Is there a gap in a qutrit chain with the moves 01 ↔ 10 and 12 ↔ 22?

Each site of an infinite chain has the states |0⟩, |1⟩, |2⟩, and H = Σhᵢ, where hᵢ acts on 2 consecutive sites as P₁ + P₂ + P₃, with orthogonal projectors on
P₁: 2|01⟩ − |10⟩
P₂: 3|12⟩ − |22⟩
P₃: the span of |20⟩, |21⟩
Bound Δ, the infimum of the positive spectrum over all finite defects and domain walls between zero-energy states.

All bounds are rounded outwards (lower ones down, upper ones up). The percentage width comes from the printed bounds, as does the percentage after “at least”, which is rounded down.

The moves conserve the count N(1) + N(2). Up to period 3, the repeating patterns on which no term acts are 0 and 1.

Upper bounds. H maps a finite defect in such patterns only to other shapes and positions of it, and any positive level among these is at least Δ (z is the Bloch phase per step, tried at ±1). A search of hundreds of defects for low levels gave these examples:
- …000 201202 000…, …000 210202 000… and …000 202202 000… form a closed class, which stays in place. On it 10H = [[47,−4,−3], [−4,32,0], [−3,0,31]]. Here the lowest level is 3.
- …000 2012 000…, …000 2102 000… and …000 2022 000… form a closed class, which stays in place. On it 10H = [[37,−4,−3], [−4,22,0], [−3,0,21]]. Here the lowest level is 2.
- …000 1 000… only hops, in steps of 1. On it 5H = 5 − 2z − 2z⁻¹. At z = 1 this is 1/5.

On 3 sites, h₁+h₂ splits the strings on which it acts into connected classes:
001 010 100 (and 1 more with this spectrum): [[4,−2,0], [−2,5,−2], [0,−2,1]]/5, eigenvalues 0, 3/5, 7/5
012 022 102: [[17,−3,−4], [−3,1,0], [−4,0,2]]/10, characteristic polynomial x(25x² − 50x + 7), eigenvalues 0, (5 − 3√2)/5, (5 + 3√2)/5
020 (and 4 more with this spectrum): 1
112 122 212 222: [[9,−3,0,0], [−3,10,0,−3], [0,0,19,−3], [0,−3,−3,2]]/10, characteristic polynomial 1000x⁴ − 4000x³ + 5000x² − 2000x + 81, eigenvalues 0.0455, 0.702, 1.30, 1.95
120 220 (and 2 more with this spectrum): [[19,−3], [−3,11]]/10, eigenvalues 1, 2

A short certificate, checked exactly, is M = 0.65{h₁,h₂} + 0.05{h₂,h₃} + 0.3{h₃,h₄} + {h₁,h₃} + {h₁,h₄} + ΣᵢΣ_P aᵢ(P) Pᵢ ≥ 0, where h = ΣP:
projector | a₁, a₂, a₃, a₄ | 1 − Σa
P₁ | 0.38, 0.2, 0.2, 0.09 | 0.13
P₂ | −0.1, 0.45, 0.1, 0.42 | 0.13
P₃ | 0.01, 0.1, 0.75, 0.01 | 0.13
The anticommutators have total weight 1 at each distance up to 3, as in H², and farther terms commute and have products ≥ 0. So the translates of M add up to at most H² − 0.13H, and Δ ≥ 0.13.

Lower bounds. Let εₘ be the least nonzero level of m consecutive terms with open ends. Terms more than 1 apart commute, so their products are ≥ 0, and ‖h‖ ≤ 1. Squaring the block and adding its translates, as Knabe did, then gives Δ ≥ (mεₘ − 1)/(m − 1), which no length below makes positive. More flexibly, a semidefinite program makes Σᵢⱼhᵢhⱼ/(m − |i − j|) − γΣhᵢ/m + Y⊗1 − 1⊗Y ≥ 0 on the block, where Y acts on the excited states of m − 1 terms, within each class of strings that they connect. Over all translates Y cancels and only distant products are missing, so H² ≥ γH and Δ ≥ γ.
m | largest matrix | εₘ ≥ | in the class of | unknowns in Y | γ | seconds
2 | 4 | 0.0454 | 112 | 4 | fails (≈ −0.11) | 0.01
3 | 8 | 0.0222 | 0112 | 33 | 0.199999 | 0.08
4 | 16 | 0.00320 | 00112 | – | not run | 0.02
5 | 32 | 0.000279 | 000112 | – | not run | 0.06
6 | 64 | 0.00001 | 0000112 | – | not run | 0.1
7 | 128 | 0.000001 | 00000112 | – | not run | 0.3

What mattered at m = 3. Each version of that inequality is limited by a worst block state (uncertified), whose products at distance 0, 1, … add up to about the best γ, in units of its energy. With Y = 0 it has 9, 50, 41% of its energy on successive terms, whereas Y forces equal shares.
version | % of its energy in the leading parts of h | products by distance | γ
Y = 0 | P₂: 52, P₃: 35, P₁: 13 | 1.000, −1.467, 0.001 | none
no products beyond distance 1 | P₃: 50, P₂: 50 | 1.000, −0.882 | 0.117
full | P₁: 100 | 1.000, −0.800, ≈0 | 0.199999

So 0.199999 ≤ Δ ≤ 1/5, a width of under 0.001% of the upper bound. The level ε₇ ≤ 0.000002, with ≈0, <1, 1, 5, 24, 45, 25% of its energy on successive terms, lies at least 99% below Δ: the ends put it inside the bulk gap.